Slowest relaxation of a stirred mixture of 3 species

N particles react by
2A ⇌ B + C, k = 2 forward, 1 back
A + B ⇌ 2B, k = 2 forward, 1 back
A + B ⇌ B + C, k = 1 forward, 1 back
A + B ⇌ 2C, k = 1 forward, 2 back
A + C ⇌ B + C, k = 2 forward, 1 back
at rates k·nn′/N, or k·n(n − 1)/N for like reactants. Bound the master equation's least nonzero decay rate Δ, over all compositions, as N → ∞.

All bounds are rounded outwards (lower ones down, upper ones up). The percentage width comes from the printed bounds.

Write dp/dt = −Hp/N. Detailed balance holds at A:B:C = 1:2:1, so H is similar to a sum of positive terms hᵢⱼ, one for each pair of particles. Two particles: H = [[4,0,0,0,−1,0], [0,4,0,−2,−1,−4], [0,0,2,0,−1,0], [0,−2,0,2,0,0], [−4,−1,−2,0,3,0], [0,−1,0,0,0,4]] on AA,AB,AC,BB,BC,CC. So a pair term has norm at most 6.788.

Upper bounds. The fractions obey a′ = −4a² − 4ab − 2ac + b² + 4bc + 2c², b′ = 2a² + ab + 2ac − b² − 2bc + 2c², c′ = 2a² + 3ab − 2bc − 4c². Near an equilibrium, linear observables are eigenfunctions up to an error of order 1/√N, so each nonzero eigenvalue x of the linearized dynamics is at least Δ. Its matrix is minus the Jacobian. For example, by composition A:B:C,
1:2:1 has [[18,−4,−10], [−8,5,−2], [−10,−1,12]]/4, x(4x² − 35x + 58) = 0, so Δ ≤ (35 − 3√33)/8 ≤ 2.2208.

Lower bounds. H² sums products of pair terms that coincide (≥ 0), share one particle (T) or are disjoint (R ≥ 0). If T + tR ≥ κH for n particles and some fixed t, averaging over the n-subsets of N particles gives T + tR(n − 3)/(N − 3) ≥ κH(N − 2)/(n − 2). For large N the left side is at most H², so Δ ≥ κ/(n − 2). For n = 3, κ is the least generalized eigenvalue away from the zero mode. On the class of connected states on which H acts:
AAA,AAB,AAC,ABB,ABC,ACC,BBB,BBC,BCC,CCC: H = [[12,0,0,0,−1,0,0,0,0,0], [0,12,0,−2,−1,−4,0,−2,0,0], [0,0,8,0,−1,0,0,0,−2,0], [0,−4,0,10,0,0,−6,−2,−4,0], [−12,−2,−4,0,9,0,0,−4,−2,−12], [0,−2,0,0,0,8,0,0,−2,0], [0,0,0,−4,0,0,6,0,0,0], [0,−4,0,−2,−4,0,0,8,0,0], [0,0,−4,−2,−1,−4,0,0,10,0], [0,0,0,0,−1,0,0,0,0,12]], T = [[96,0,0,0,−14,0,0,4,2,12], [0,100,0,−30,−8,−48,12,−18,18,12], [0,0,44,4,−11,4,0,4,−20,12], [0,−60,16,86,12,24,−60,−14,−48,0], [−168,−16,−44,12,82,8,0,−42,−16,−156], [0,−24,4,6,2,48,0,4,−26,0], [0,16,0,−40,0,0,36,4,8,0], [48,−36,16,−14,−42,16,6,52,8,24], [12,18,−40,−24,−8,−52,6,4,74,0], [12,2,4,0,−13,0,0,2,0,96]], κ = 0.6703
So Δ ≥ 0.670.

Lower bounds on Δ as n grows. Knabe's version uses only the n-particle gap ε and the pair term's norm, and the other columns are κ/(n − 2):
n | largest matrix | gap ε of H ≥ | Knabe (ε − 6.788)/(n − 2) | t = 0 | t = 1 | t = 100 | seconds
3 | 10 | 3.159 | none | 0.670 | 0.670 | 0.670 | 0.02
4 | 15 | 5.62 | none | 1.23 | 1.46 | 2.193 | 0.02
5 | 21 | 7.95 | 0.387 | 1.42 | 1.70 | 2.208 | 0.02
7 | 36 | 12.47 | 1.1364 | 1.57 | 1.90 | 2.2150 | 0.02
10 | 66 | 19.18 | 1.549 | 1.65 | 2.01 | 2.2175 | 0.04
15 | 136 | 30.32 | 1.81 | 1.70 | 2.09 | 2.2189 | 0.08
25 | 351 | 52.55 | 1.98 | 1.74 | 2.147 | 2.2197 | 0.7

So 2.2197 ≤ Δ ≤ 2.2208, a width of 0.050% of the upper bound. A worst state (uncertified) at n = 25, t = 100 has mean composition 24:50:26%, against 25:50:25% for the best equilibrium above.